Completing the square for a linear rotor in an axial field

(a) A linear rotor has H = L² + V with V = −cos θ + 16 cos²θ, in units of its rotational constant. E₀ is its lowest energy. Bound E₀ from below by factorizing H, and from above by a trial state.
(b) As in (a), with V = −16 cos θ + 16 cos²θ.

Bounds are rounded outwards (lower ones down, upper ones up). Gaps, and the percentages by which bounds miss, come from the rounded numbers as printed.

(a) The ground state has no node, so work among functions of θ alone. Here ∇²ψ = ψ″ + ψ′ cot θ, with weight sin θ. With c = cos θ ∈ [−1, 1], V = 16c² − c.

For real W(θ), integrating ‖ψ′ + Wψ‖² by parts gives H = A†A + U, with A = d/dθ + W and U = V + div W − W², where div W = W′ + W cot θ. As A†A ≥ 0, E₀ ≥ inf U, and a number lies under U if the difference can be written with no negative term.

With W = ac sin θ, U = a²c⁴ + (−a² + 3a + 16)c² − c − a, and inf U is largest near a = −2.84. For W = −3c sin θ,
  div W = 3 − 9c² and W² = 9c² − 9c⁴
  U = 9c⁴ − 2c² − c + 3
  U − 5/2 = 9c⁴ − 2c² − c + 1/2 = 9(c² − 1/6)² + (c − 1/2)² ≥ 0
so E₀ ≥ 5/2 = 2.5.

With W = (bc + a) sin θ, U = b²c⁴ + 2abc³ + (a² − b² + 3b + 16)c² + (−2ab + 2a − 1)c − a² − b, and inf U is largest near a = 0.137 and b = −3.02. For W = (1/8 − 3c) sin θ,
  div W = −9c² + c/4 + 3 and W² = −9c⁴ + 3c³/4 + 575c²/64 − 3c/4 + 1/64
  U = 9c⁴ − 3c³/4 − 127c²/64 + 191/64
  U − 17/6 = 9c⁴ − 3c³/4 − 127c²/64 + 29/192 = 9(c² − c/24 − 1/8)² + (1/4)(c − 3/16)² + 5/3072 ≥ 0
so E₀ ≥ 17/6 > 2.83.

Upper bound. The mean energy of any trial state is at least E₀. Take ψ = 1 + c/2, so that ψ′ = −(1/2) sin θ. Averaging over the normalized measure, ⟨cⁿ⁺²⟩/⟨cⁿ⟩ = (n + 1)/(n + 3) and odd moments vanish, so ⟨c²⟩ = 1/3 and ⟨c⁴⟩ = 1/5. Then
  norm = ⟨c²/4 + c + 1⟩ = 1/12 + 1 = 13/12
  kinetic = ⟨−c²/4 + 1/4⟩ = −1/12 + 1/4 = 1/6
  potential = ⟨4c⁴ + 63c³/4 + 15c² − c⟩ = 4/5 + 5 = 29/5
and E₀ ≤ (1/6 + 29/5)/(13/12) = 358/65 < 5.51.

A more flexible state does better. Take ψ = 1 − c², so that ψ′ = 2c sin θ. With ⟨c⁶⟩ = 1/7 as well,
  norm = ⟨c⁴ − 2c² + 1⟩ = 1/5 − 2/3 + 1 = 8/15
  kinetic = ⟨−4c⁴ + 4c²⟩ = −4/5 + 4/3 = 8/15
  potential = ⟨16c⁶ − c⁵ − 32c⁴ + 2c³ + 16c² − c⟩ = 16/7 − 32/5 + 16/3 = 128/105
and E₀ ≤ (8/15 + 128/105)/(8/15) = 23/7 < 3.29.

So 2.83 ≤ E₀ ≤ 3.29, a gap of 15% of the zero-point energy (3.17). Numerically (uncertified) E₀ ≈ 3.153. On the same scale the lower bounds 2.50 and 2.83 miss it by 21% and 10%, and the upper bounds 5.51 and 3.29 by 74% and 4.3%. In the numerical state, and for the last W, ⟨A†A⟩ makes up 13% of E₀ − 17/6 and ⟨U − 17/6⟩ the other 87%.

(b) With c = cos θ ∈ [−1, 1], V = 16c² − 16c.

With W = ac² sin θ, U = a²c⁶ − a²c⁴ + 4ac³ + 16c² − (2a + 16)c, and inf U is largest near a = −1.28. For W = −c² sin θ,
  div W = 2c − 4c³ and W² = c⁴ − c⁶
  U = c⁶ − c⁴ − 4c³ + 16c² − 14c
  U + 29/8 = c⁶ − c⁴ − 4c³ + 16c² − 14c + 29/8 = (c − 1/2)²[c²(c + 1/2)² + (1 − c)(c/2 + 5) + 21/20] + (441/80)(c − 13/21)² ≥ 0
so E₀ ≥ −29/8 > −3.63.

With W = (bc + a) sin θ, U = b²c⁴ + 2abc³ + (a² − b² + 3b + 16)c² + (−2ab + 2a − 16)c − a² − b, and inf U is largest near a = 2.10 and b = −2.70. For W = (21/10 − 27c/10) sin θ,
  div W = −81c²/10 + 21c/5 + 27/10 and W² = −729c⁴/100 + 567c³/50 + 72c²/25 − 567c/50 + 441/100
  U = 729c⁴/100 − 567c³/50 + 251c²/50 − 23c/50 − 171/100
  U + 26/15 = (729/100)(c² − 7c/9 + 1/24)² + (c + 1)(c/400 + 1/100) + 13/19200 ≥ 0
so E₀ ≥ −26/15 > −1.74.

Upper bound. Take ψ = 1 + 4c/3, so that ψ′ = −(4/3) sin θ. Averaging over the normalized measure, ⟨cⁿ⁺²⟩/⟨cⁿ⟩ = (n + 1)/(n + 3) and odd moments vanish, so ⟨c²⟩ = 1/3 and ⟨c⁴⟩ = 1/5. Then
  norm = ⟨16c²/9 + 8c/3 + 1⟩ = 16/27 + 1 = 43/27
  kinetic = ⟨−16c²/9 + 16/9⟩ = −16/27 + 16/9 = 32/27
  potential = ⟨256c⁴/9 + 128c³/9 − 80c²/3 − 16c⟩ = 256/45 − 80/9 = −16/5
and E₀ ≤ (32/27 − 16/5)/(43/27) = −272/215 < −1.26.

So −1.74 ≤ E₀ ≤ −1.26, a gap of 20% of the zero-point energy (2.39). Numerically (uncertified) E₀ ≈ −1.609. On the same scale the lower bounds −3.63 and −1.74 miss it by 85% and 5.5%, and the upper by 15%. In the numerical state, and for the last W, ⟨A†A⟩ makes up 4% of E₀ + 26/15 and ⟨U + 26/15⟩ the other 96%.